A correlation in the three-level solid-on-solid model on the kagome lattice

The infinite kagome lattice has sites A, B and C in each cell (x,y). The bonds are A–B, A–B(−1,0), A–C, A–C(0,−1), B–C, B–C(1,−1) and their translates, where a bare letter means cell 0. Each site has a height h = 0 to 2, with steps gᵢⱼ = |hᵢ − hⱼ|, and eᵢ is 1 at either wall (h = 0 or 2) and 0 between them. The Boltzmann weight has a factor (3/5)^gᵢⱼ for each bond and (1/2)^eᵢ for each site. Bound ⟨gᵢⱼ⟩ on sites B and C(1,−1), averaged over the lattice's symmetries, in any periodic Gibbs state.

Bounds are rounded outwards (lower ones down, upper ones up), and the gaps between them come from the printed numbers.

Averaging over lattice symmetries and reflecting the heights keeps a state Gibbs. In a Gibbs state any finite set of free sites has Boltzmann probabilities given its boundary (the Dobrushin–Lanford–Ruelle equations), but the boundary's distribution is unknown. So any quantity's average lies between its least and greatest conditional mean, and terms that average to zero by symmetry may be added to it first. The tables give these conditional means, with one boundary state for each distinct row of means, and in each ⟨X⟩ is the wanted average.

Let site 0 = A be free, with the boundary 1 = B, 2 = B(−1,0), 3 = C, 4 = C(0,−1). Take X = (g₀₁ + g₀₂ + g₀₃ + g₀₄)/4, Y = e₀, V = (e₁ + e₂ + e₃ + e₄)/4 and W = (g₁₃ + g₂₄)/2. By symmetry ⟨Y⟩ = ⟨V⟩ and ⟨X⟩ = ⟨W⟩.
boundary | odds 0:1:2 | X | Y | V | W | X + (13/24)(Y − V) + (48/97)(X − W) | X + (32/19)(Y − V)
0000 | 390625:101250:6561 | 81/353 | 0.79686 | 1 | 0 | 0.23298 | −0.113
0001 | 15625:11250:729 | 0.4934 | 0.5925 | 3/4 | 1/2 | 0.405 | 0.228
0002 | 625:450:81 | 13/17 | 353/578 | 1 | 1 | 0.437 | 0.109
0011 | 625:1250:81 | 353/652 | 353/978 | 1/2 | 1 | 0.239 | 0.307
0012 | 25:50:9 | 45/56 | 17/42 | 3/4 | 3/2 | 0.272 | 0.222
0022 | 1:2:1 | 1 | 1/2 | 1 | 2 | 0.234 | 0.158
0101 | 625:1250:81 | 353/652 | 353/978 | 1/2 | 0 | 0.734 | 0.307
0102 | 25:50:9 | 45/56 | 17/42 | 3/4 | 1/2 | 0.767 | 0.222
0111 | 225:1250:81 | 0.3744 | 153/778 | 1/4 | 1/2 | 0.283 | 0.285
0112 | 9:50:9 | 43/68 | 9/34 | 1/2 | 1 | 0.323 | 0.236
0202 | 1:2:1 | 1 | 1/2 | 1 | 0 | 1.224 | 0.158
1111 | 81:1250:81 | 81/706 | 81/706 | 0 | 0 | 0.234 | 0.3080
X + (13/24)(Y − V) + (48/97)(X − W) is least at 0000, so ⟨X⟩ ≥ 0.2329. X + (32/19)(Y − V) is greatest at 1111, so ⟨X⟩ ≤ 0.3080.

Let sites 0 = B(−1,0) and 1 = A be free, with the boundary 2 = A(−1,0), 3 = C(−1,0), 4 = C(0,−1), 5 = B, 6 = C. Take X = g₀₁, Y = (e₀ + e₁)/2, V = (e₂ + e₃ + e₄ + e₅ + e₆)/5 and W = e₄. By symmetry ⟨Y⟩ = ⟨V⟩ and ⟨Y⟩ = ⟨W⟩.
boundary | X | Y | V | W | X + (4/17)(Y − V) + (2/19)(Y − W) | X + (7/8)(Y − V) + (1/6)(Y − W)
00000 | 0.345 | 0.741 | 1 | 1 | 0.257 | 0.075
00001 | 0.445 | 0.605 | 4/5 | 1 | 0.358 | 0.209
00002 | 0.5018 | 0.6156 | 1 | 1 | 0.371 | 0.101
00011 | 0.542 | 0.473 | 3/5 | 1 | 0.457 | 0.343
00012 | 0.615 | 0.498 | 4/5 | 1 | 0.491 | 0.267
00022 | 0.767 | 0.553 | 1 | 1 | 0.615 | 0.301
00100 | 0.434 | 0.461 | 4/5 | 0 | 0.403 | 0.214
00101 | 0.4244 | 0.3359 | 3/5 | 0 | 0.398 | 0.249
00102 | 0.4886 | 0.3666 | 4/5 | 0 | 0.425 | 0.170
00111 | 0.418843 | 0.264895 | 2/5 | 0 | 0.415 | 0.34478
00112 | 0.4925 | 0.3067 | 3/5 | 0 | 0.456 | 0.287
00122 | 0.6389 | 0.3897 | 4/5 | 0 | 0.583 | 0.3448
00200 | 387/748 | 185/374 | 1 | 1 | 0.345 | −0.009
00201 | 0.5134 | 307/782 | 4/5 | 1 | 0.354 | 0.056
00202 | 0.6125 | 457/982 | 1 | 1 | 0.430 | 0.056
00211 | 0.5113 | 0.3372 | 3/5 | 1 | 0.380 | 0.171
00212 | 0.621 | 0.430 | 4/5 | 1 | 0.474 | 0.202
01001 | 0.43413 | 0.46051 | 3/5 | 1 | 0.345 | 0.222
01002 | 441/916 | 0.4756 | 4/5 | 1 | 0.350 | 0.110
01011 | 0.4244 | 0.3359 | 2/5 | 1 | 0.339 | 0.258
01012 | 0.4886 | 0.3666 | 3/5 | 1 | 0.367 | 0.179
01101 | 0.332 | 0.229 | 2/5 | 0 | 0.316 | 0.221
01102 | 0.391 | 9/34 | 3/5 | 0 | 0.340 | 0.142
01111 | 0.2831 | 0.1723 | 1/5 | 0 | 0.295 | 0.288
01112 | 0.3537 | 0.2176 | 2/5 | 0 | 0.334 | 0.230
01201 | 0.4324 | 189/614 | 3/5 | 1 | 0.291 | 0.061
01211 | 0.391 | 9/34 | 2/5 | 1 | 0.282 | 0.150
02011 | 0.464 | 253/710 | 3/5 | 1 | 0.339 | 0.144
02102 | 0.432 | 189/614 | 4/5 | 0 | 0.349 | 0.053
02111 | 0.340 | 0.211 | 2/5 | 0 | 0.318 | 0.210
11011 | 0.332 | 0.229 | 1/5 | 1 | 0.258 | 0.229
11111 | 0.21380 | 0.12497 | 0 | 0 | 0.25636 | 0.344
X + (4/17)(Y − V) + (2/19)(Y − W) is least at 11111, so ⟨X⟩ ≥ 0.2563. X + (7/8)(Y − V) + (1/6)(Y − W) is greatest at 00122, so ⟨X⟩ ≤ 0.3448.

Using every such identity gives a linear program for the boundary states' probabilities. Each row below adds one set of free sites, which replaces any that it contains. Gaps are relative to |⟨gᵢⱼ⟩ − 8/9|, the distance from random states, which is 0.597 at the last row's midpoint.
region added | unknowns | ⟨gᵢⱼ⟩ ≥ | ⟨gᵢⱼ⟩ ≤ | gap | time
each single site | 17 | 0.234 | 0.306 | 12% | <0.01 s
B(−1,0), A | 70 | 0.278 | 0.294 | 2.7% | 0.02 s
C(0,−1), B(−1,0), A | 76 | 0.278 | 0.293 | 2.5% | 0.02 s
A, B, A(1,0) | 272 | 0.2850 | 0.2926 | 1.3% | 0.1 s
A, C, B(−1,1), A(0,1) | 1,094 | 0.2907 | 0.2923 | 0.27% | 5 s
B(0,−1), C(0,−1), A(1,−1), A, B | 1,668 | 0.2907 | 0.2923 | 0.27% | 26 s
B(0,−1), C(0,−1), A(1,−1), C(1,−1), A, B | 1,146 | 0.2907 | 0.2923 | 0.27% | 6 s

In row 4, the range is [0.2303, 0.6191] from one region and its own symmetries alone, [0.2721, 0.3236] with identities between single sites and [0.2850, 0.2927] with those between pairs. The largest shifts, in total variation, that each neighbour alone can cause in a site's distribution sum to as much as 4×84/289 ≈ 1.16, so Dobrushin's criterion does not apply. With the weight (3/5)^(gᵢⱼ) changed to w^(gᵢⱼ), row 4 gives [0.0086, 0.2350] at w = 1/4, [0.0630, 0.0688] at w = 2/5, [0.4906, 0.5004] at w = 3/4 and [0.5904, 0.5963] at w = 5/6.